A trapped atom with Weyl spin–orbit coupling

A spin-½ particle in three continuum dimensions has H = ½p² + ½r² + 1.5σ·p − 0.2σ·L, with Pauli matrices σ and ħ = m = 1. Enclose E, the lowest level of total angular momentum J = 5/2.

Bounds, including intermediate ones, are rounded outwards (lower ones down, upper ones up). Relative gaps and percentages come from the printed numbers.

The oscillator states (n, ℓ) in this sector have ℓ = 2 or 3, and energy 2n + ℓ + 3/2. On them σ·L = 2 and −4. The term in σ·p joins (n, 2) to (n, 3), with the squared element 2.25(n + 7/2), and (n, 3) to (n + 1, 2), with 2.25(n + 1). The sector is a chain with energies aᵢ and bonds bᵢ from i to i + 1:
i | n, ℓ | aᵢ | bᵢ²
0 | 0, 2 | 3.1 | 7.875
1 | 0, 3 | 5.3 | 2.25
2 | 1, 2 | 5.1 | 81/8
3 | 1, 3 | 7.3 | 4.5
4 | 2, 2 | 7.1 | 99/8
5 | 2, 3 | 9.3 | 6.75
6 | 3, 2 | 9.1 | 14.625
7 | 3, 3 | 11.3 | 9
8 | 4, 2 | 11.1 | 16.875
9 | 4, 3 | 13.3 | 11.25
10 | 5, 2 | 13.1 | 19.125
11 | 5, 3 | 15.3 | 13.5

Cutting the chain gives upper bounds. For lower bounds, Cauchy–Schwarz trades each bond b of the tail for shifts −w and −b²/w of its two sites. If the tail then stays above ε, there are at most as many levels below ε as negative pivots dᵢ = aᵢ − ε − bᵢ²/dᵢ₊₁.

Keep 5 sites, with w alternating between 1.8 and 1.2 from b₄ on. Site 5 becomes 9.3 − 1.2 − (99/8)/1.8 ≥ 1.225, and site 6 becomes 9.1 − 1.8 − 6.75/1.2 ≥ 1.675. Every two sites these rise by 0.75 and 0.13. At ε = 0.852:
  d₄ = 6.248 − 1.8 ≈ 4.448
  d₃ = 6.448 − 4.5/4.448 ≈ 5.4363
  d₂ = 4.248 − (81/8)/5.4363 ≈ 2.3855
  d₁ = 4.448 − 2.25/2.3855 ≈ 3.5048
  d₀ = 2.248 − 7.875/3.5048 ≈ 0.0011
With no negative pivots, E ≥ 0.852. The plain cut at ε = 0.865 has
  d₄ = 6.235
  d₃ = 6.435 − 4.5/6.235 ≈ 5.7133
  d₂ = 4.235 − (81/8)/5.7133 ≈ 2.4628
  d₁ = 4.435 − 2.25/2.4628 ≈ 3.5214
  d₀ = 2.235 − 7.875/3.5214 ≈ −0.0013
With one negative pivot, E ≤ 0.865.

Keep 10 sites, with w alternating between 1.2 and 1.5 from b₉ on. Site 10 becomes 13.1 − 1.5 − 11.25/1.2 ≥ 2.22500000, and site 11 becomes 15.3 − 1.2 − 19.125/1.5 ≥ 1.35000000. Every two sites these rise by 0.13 and 0.50. At ε = 0.85383965:
  d₉ = 12.44616035 − 1.2 ≈ 11.2461604
  d₈ = 10.24616035 − 16.875/11.2461604 ≈ 8.7456482
  d₇ = 10.44616035 − 9/8.7456482 ≈ 9.41707711
  d₆ = 8.24616035 − 14.625/9.41707711 ≈ 6.693130697
  d₅ = 8.44616035 − 6.75/6.693130697 ≈ 7.437663683
  d₄ = 6.24616035 − (99/8)/7.437663683 ≈ 4.582331421
  d₃ = 6.44616035 − 4.5/4.582331421 ≈ 5.4641274967
  d₂ = 4.24616035 − (81/8)/5.4641274967 ≈ 2.3931655203
  d₁ = 4.44616035 − 2.25/2.3931655203 ≈ 3.5059830071
  d₀ = 2.24616035 − 7.875/3.5059830071 ≈ 0.0000000052
With no negative pivots, E ≥ 0.85383965. The plain cut at ε = 0.85384051 has
  d₉ = 12.44615949
  d₈ = 10.24615949 − 16.875/12.4461595 ≈ 8.89031956
  d₇ = 10.44615949 − 9/8.89031956 ≈ 9.43382243
  d₆ = 8.24615949 − 14.625/9.43382243 ≈ 6.69588651
  d₅ = 8.44615949 − 6.75/6.69588651 ≈ 7.438077888
  d₄ = 6.24615949 − (99/8)/7.438077888 ≈ 4.5824232148
  d₃ = 6.44615949 − 4.5/4.5824232148 ≈ 5.4641463085
  d₂ = 4.24615949 − (81/8)/5.4641463085 ≈ 2.3931710398
  d₁ = 4.44615949 − 2.25/2.3931710398 ≈ 3.505984315
  d₀ = 2.24615949 − 7.875/3.505984315 ≈ −0.000000017
With one negative pivot, E ≤ 0.85384051.

In exact arithmetic, with gaps relative to the oscillator energy 1:
sites | first w | lower | upper | relative gap | seconds
1 | 2.4 | 0.6 | 3.2 | 2.6 | 0.03
2 | 1.2 | 0.74 | 1.19 | 0.45 | 0.03
3 | 2 | 0.83 | 1.01 | 0.18 | 0.03
4 | 1.2 | 0.843 | 0.888 | 0.045 | 0.03
5 | 1.8 | 0.852 | 0.865 | 0.013 | 0.04
6 | 1.2 | 0.8534 | 0.8556 | 0.0022 | 0.04
8 | 1.2 | 0.853830 | 0.853886 | 5.6e-5 | 0.03
10 | 1.2 | 0.85383965 | 0.85384051 | 8.6e-7 | 0.03
12 | 1.2 | 0.8538397770 | 0.8538397859 | 8.9e-9 | 0.04

The eigenstate's weights on sites 0 to 9 are about 0.4998, 0.3202, 0.1258, 0.0427, 0.0091, 0.0020, 3.1e-4, 5.1e-5, 5.9e-6 and 7.7e-7 (uncertified). Second-order perturbation theory from site 0 gives 3.1 − 7.875/2.2 ≈ −0.480, which is below the best lower bound by 133% of 1.

The lowest level at four values of J:
J | without σ·p | lower | upper
1/2 | 1.5 | −0.14874 | −0.14873
3/2 | 2.3 | 0.31134 | 0.31135
5/2 | 3.1 | 0.85383 | 0.85384
7/2 | 3.9 | 1.44547 | 1.44548
Of these, J = 1/2 is the lowest.